Relaxation rate of a birth–death process with division

A count n = 0, 1, 2, … rises by one at rate b(n) = 6 + 0.25n (inflow + division) and falls by one at rate d(n) = 0.1n(n − 1) + 2 min(n, 4) (pairwise competition + service). Bound the generator's gap Δ, with no cut-off on n.

Bounds are rounded outwards (lower ones down, upper ones up), and the constant B in Hardy's inequality is rounded up. Percentages come from the printed bounds.

For any observable f, the differences f(n+1) − f(n) decay under a tridiagonal matrix whose row n is −d(n), a(n) = b(n) + d(n+1), −b(n+1). Constants drop out, so its lowest level is Δ. A positive trial vector with successive ratios v(n) gives Chen's Barta-type bound Δ ≥ inf κ(n), κ = a(n) − d(n)/v(n−1) − b(n+1)v(n).
With v = 1, κ = 0.2n − 0.25 for n ≥ 4, and runs 1.75, 1.95, 2.15, 2.35, 0.55, 0.75, 0.95, …. Its least value is at n = 4, so Δ ≥ 11/20.
With v = 8/7, κ = (7n² + 85n − 80)/560 for n ≥ 4, and runs 6/7, 89/70, 1.71, 2.175, 93/140, 13/14, 1.22, …. Its least value is at n = 4, so Δ ≥ 93/140.

From π(n+1)/π(n) = b(n)/d(n+1), the equilibrium π runs 0.046, 0.138, 0.205, 0.202, 0.148, 0.104, 0.068, 0.042, 0.024, 0.013, 0.0061, 0.0027, …, with median 3. Hardy's inequality gives Δ ≥ 1/(4B), where B is the largest product of a tail's probability and the resistance Σ1/(πb) between it and the median. From the unrounded π, the largest on each side are 0.18369 × 1.9118 for n ≤ 1 and 0.15754 × 3.0282 for n ≥ 6. So Δ ≥ 1/(4 × 0.478) ≥ 0.523.

To force κ ≥ x, take p(n) = b(n+1)v(n) from the pivots p(n) = a(n) − x − b(n)d(n)/p(n−1):
n | b | d | a | p at x = 1.45, rounded down | at 1.46, up
0 | 6 | 0 | 8 | 6.55 | 6.54
1 | 6.25 | 2 | 10.45 | 7.091 | 7.079
2 | 6.5 | 4.2 | 13.1 | 7.8 | 7.784
3 | 6.75 | 6.6 | 15.95 | 8.788 | 8.767
4 | 7 | 9.2 | 17 | 8.221 | 8.195
5 | 7.25 | 10 | 18.25 | 7.981 | 7.944
6 | 7.5 | 11 | 19.7 | 7.912 | 7.855
7 | 7.75 | 12.2 | 21.35 | 7.949 | 7.854
8 | 8 | 13.6 | 23.2 | 8.062 | 7.888
9 | 8.25 | 15.2 | 25.25 | 8.245 | 7.893
10 | 8.5 | 17 | 27.5 | 8.524 | 7.733
11 | 8.75 | 19 | 29.95 | 8.996 | 6.992
12 | 9 | 21.2 | 32.6 | 9.94 | 3.852
13 | 9.25 | 23.6 | 35.45 | – | −22.68
As p(12) ≥ b(13), continue with v = 1. Then κ(13 + j) − 1.45 ≥ 0.2j + 0.9 ≥ 0, so Δ ≥ 1.45. The pivot −22.68 shows that a finite block has a level at or below 1.46, so Δ ≤ 1.46.

The same two tests, with x optimized:
pivots kept | tail v | Δ ≥ | Δ ≤ | width over the best upper bound | seconds
3 | 9/8 | 0.665 | 4.16 | 241% | 0.03
5 | 7/6 | 0.928 | 2.78 | 127% | 0.03
8 | 51/50 | 1.429 | 1.79 | 25% | 0.02
11 | 1 | 1.4476 | 1.504 | 3.9% | 0.03
14 | 1 | 1.45266 | 1.4566 | 0.27% | 0.03
16 | 1 | 1.45300 | 1.45344 | 0.030% | 0.03
19 | 1 | 1.45304 | 1.45306 | 0.0014% | 0.04

So 1.45304 ≤ Δ ≤ 1.45306, a width of 0.0014% of the upper bound. Hardy reaches 36% of that bound, and v = 8/7 reaches 46%. The test function n has ⟨b⟩/Var n ≈ 6.85/4.56, about 1.03 times that bound (uncertified).